20 + 3 unequal charges on the sphere S³ with the logarithmic repulsion −ln r

23 classical particles lie on the unit sphere in ℝ⁴: 20 of kind A with charge q = 1 and 3 of kind B with charge q = 4. A pair at chord distance r has the energy qq′ times −ln r. Enclose the lowest total energy E₀.

Bounds are rounded outwards (lower ones down, upper ones up). Unless stated otherwise, gaps come from the printed bounds, and shares of the gap are rounded so that they add up.

With t = x·y = 1 − r²/2, two unit charges have f(t) = −½ ln(2 − 2t). The zonal polynomials of S³ are P₁ = t, P₂ = (4t² − 1)/3, P₃ = 2t³ − t, P₄ = (16t⁴ − 12t² + 1)/5, … By the addition theorem, Σ_ij z_i z_j P_k(t_ij) ≥ 0 for any weights z.

First take z = q. Then any h = Σ c_k P_k ≤ f with c₁, c₂, … ≥ 0 gives E₀ ≥ [1024c₀ − 68h(1)]/2, as Σq = 32 and Σq² = 68. That is the Delsarte–Yudin problem for M = 256/17 ≈ 15.059 equal particles. If their low multipoles vanished, a particle's partners would have Σ t^j = M⟨t^j⟩ − 1, with the uniform average ⟨t^j⟩, that is −1, 2.7647, −1, 0.8824, −1, … The best h of degree m touches f at the nodes t of their Gauss or Radau rule, with weights w, and proves 34 Σ w f. The table uses the unrounded t and w.
m | t (w) | f(t) | lower bound
1 | −0.071 (14.06) | −0.3809 | −182.1
2 | −1 (2.55), 5/37 (11.5) | −0.6931, −0.2740 | −167.38
3 | −0.594 (5.8), 0.295 (8.26) | −0.5796, −0.1715 | −162.40
4 | −1 (0.31), −0.541 (5.79), 0.308 (7.95) | −0.6931, −0.5629, −0.1625 | −162.20

A single h touches f at the same t for all pairs, whatever their charges. Instead give pairs of the kinds a and b their own h_ab = c_ab + Σ G_k[a, b] P_k ≤ f. If the matrices G_k are positive semidefinite, each multipole term T_k = ½ Σ_ij q_i q_j G_k[a_i, a_j] P_k(t_ij) is nonnegative, and E is a constant plus Σ_pairs qq′(f − h_ab) + Σ T_k. A certificate of degree 4, checked in interval arithmetic, is
h_AA = −0.26675 + 0.6157 P₁ + 0.2761 P₂ + 0.1306 P₃ + 0.0438 P₄
h_AB = −0.28183 + 0.5631 P₁ + 0.1996 P₂ + 0.0556 P₃ + 0.0027 P₄
h_BB = −0.29891 + 0.5151 P₁ + 0.1443 P₂ + 0.0237 P₃ + 0.0002 P₄
The G_k pass an exact positivity test, with determinants 6.5×10⁻⁵, 1.1×10⁻⁶, 3.9×10⁻⁶, 1.5×10⁻⁶. The constant is qq′c_ab for each pair, less ½q² Σ_k G_k[a, a] for each particle:
E₀ ≥ 190 × (−0.26675) + 240 × (−0.28183) + 48 × (−0.29891) − 10 × 1.0662 − 24 × 0.6833 = −159.73058.

Semidefinite programs give the best certificates. The middle columns are the dual optimum's nearest shell with at least 0.05 partners, as t (partners), and are uncertified.
degree | A around A | A around B | B around B | lower bound | seconds
1 | 0.005 (19) | −0.101 (20) | −0.219 (2) | −181.6 | 0.06
2 | 0.253 (15.6) | 0.079 (15.97) | −0.125 (2) | −166.47 | 0.1
4 | 0.538 (8.42) | 0.2 (12.48) | −0.103 (1.9) | −159.718 | 0.2
5 | 0.569 (7.36) | 0.244 (10.46) | −0.061 (2) | −159.228 | 0.2
6 | 0.576 (7.19) | 0.243 (10.14) | −0.035 (2) | −159.179 | 0.3
10 | 0.578 (7.09) | 0.24 (10.21) | −0.034 (2) | −159.175 | 0.3
18 | 0.578 (7.09) | 0.24 (10.2) | −0.033 (2) | −159.175 | 0.9

The best of 800 numerical descents has its nearest pairs in these ranges (up to four in a row).
pairs | t (partners) | energy of all such pairs
A around A | 0.65 to 0.55 (5.9), 0.45 to 0.43 (0.5), 0.31 (0.6), 0.23 to 0.19 (1.2) | −48.747
A around B | 0.29 to 0.25 (8), 0.13 (2), −0.23 (2), −0.54 (1) | −92.227
B around B | −0.06 (2) | −18.059
So −159.175 ≤ E₀ ≤ −159.033. Relative to the correlation energy (the 39.53 saved over random positions), the gap is 8.0% with a single h of degree 4, and with matrices 57% at degree 1, 19% at 2, 1.7% at 4, 0.49% at 5, 0.37% at 6, 0.36% at 10 and 0.36% at 18.

From unrounded values, the last gap comes from T₆ (26%), f − h on AA pairs (23%), f − h on AB pairs (16%), T₅ (14%) and other terms, each no larger (21% in all). In the degree-18 certificate, the top eigenvectors of G₁, G₂, …, times the charges, weight a B 3.61, 2.73, 1.43, −0.03, −1.34 times as much as an A, against the charge ratio 4.